The mixture A₅B₂ in a three-dimensional trap, with Gaussian forces

Five bosons A of mass 4 and two bosons B of mass 1 move in ℝ³, each with p²/2m + ½mx² (ħ = ω = 1). A pair at distance r has V = −exp(−r²/4) for AA, V = −1.5 exp(−r²/4) for AB and V = −exp(−r²/4) for BB. E is the ground-state energy.

Bounds, including those on the pairs' levels, are rounded outwards (lower ones down, upper ones up). The gap and percentages come from the printed numbers.

The total mass is 20 + 2 = 22. Post's identity makes H − 3/2 a sum of pair terms ½wp² + ½kr² + V, with k = mm′/22 and w = (m + m′)²/(22mm′). Bazley's projection certifies their levels.
pair | number | k | w | √(wk) | first order | level ≥
AA | 10 | 8/11 | 2/11 | 0.36364 | 0.5455 − 0.8381 | −0.3078
AB | 10 | 2/11 | 25/88 | 0.22727 | 0.3409 − 0.9976 | −0.7811
BB | 1 | 1/22 | 2/11 | 0.09091 | 0.1364 − 0.5443 | −0.5672
So E ≥ 1.5 − 10 × 0.3078 − 10 × 0.7811 − 0.5672 = −9.9562.

The internal kinetic energy of A₅ and B₂ can be reshared, since any normalized mix of pᵢ − P/N, pⱼ − P′/N′ and two species' relative momentum is conjugate to r, with P and P′ their total momenta. A share s from N bosons of total mass M gives like pairs w = 4s/M, and n unlike pairs √w = Σ√(s(N − 1)²/Mn) + √((M + M′)²/22MM′n). A gives 0.8 (was 10/11) to AA and 0.2 (was 1/11) to AB; B gives 0.84 (was 10/11) to AB and 0.16 (was 1/11) to BB (0.36 s to optimize).
pair | w, rounded down | √(wk) | first order | level ≥
AA | 0.8 × 1/5 ≥ 0.16000 | 0.3411 | 0.5117 − 0.8468 | −0.3498
AB | [√(0.2 × 2/25) + √(0.84 × 1/20) + √(11/200)]² ≥ 0.32030 | 0.2413 | 0.3620 − 0.9759 | −0.7400
BB | 0.16 × 2 ≥ 0.32000 | 0.1206 | 0.1809 − 0.4662 | −0.4430
Now E ≥ 1.5 − 10 × 0.3498 − 10 × 0.7400 − 0.4430 = −9.8410.

From above take exp(−½Σar²), with a = 0.92 for AA, 0.35 for AB and 0.13 for BB. A pair has ⟨r²⟩ = (3/2)R and ⟨exp(−r²/4)⟩ = (1 + R/4)^(−3/2), where R is its resistance in a network of conductances a. Modes within A have stiffness 5 × 0.92 + 2 × 0.35 = 5.3 and within B have stiffness 5 × 0.35 + 2 × 0.13 = 2.01. Energies are rounded up.
pair | R | (3/4)a(1/m + 1/m′) | (3/4)kR | ⟨V⟩ | all such pairs
AA | 2/5.3 ≈ 0.3773585 | 0.345000 | 0.205832 | −0.873517 | −3.226850
AB | (4/5)/5.3 + (1/2)/2.01 + 1/3.500 ≈ 0.685414 | 0.328125 | 0.093466 | −1.183203 | −7.616120
BB | 2/2.01 ≈ 0.995025 | 0.195000 | 0.033922 | −0.716611 | −0.487689
With the centre of mass, E ≤ −9.8306.

So −9.8410 ≤ E ≤ −9.8306. The gap 0.0104 is 0.049% of the trial state's Σ|⟨V⟩| = 21.3, and resharing closed 92% of Post's. Gaussians of the unrounded widths overshoot the reshared levels by totals of 0.0012 for AA, 0.0074 for AB and 0.0015 for BB, leaving 0.0003 for the trial state's extra kinetic energy and rounding. Without the trap this state has internal energy −14.357 or less, so some of the atoms bind by themselves.

Changing only AB gives:
V for AB | A's share to AB | Post | reshared | upper
1.5 exp(−r²/4) | 0.017 | 8.466 | 8.858 | 9.677
−0.75 exp(−r²/4) | 0.13 | −4.104 | −4.035 | −4.026
−3 exp(−r²/4) | 0.31 | −22.375 | −22.016 | −22.003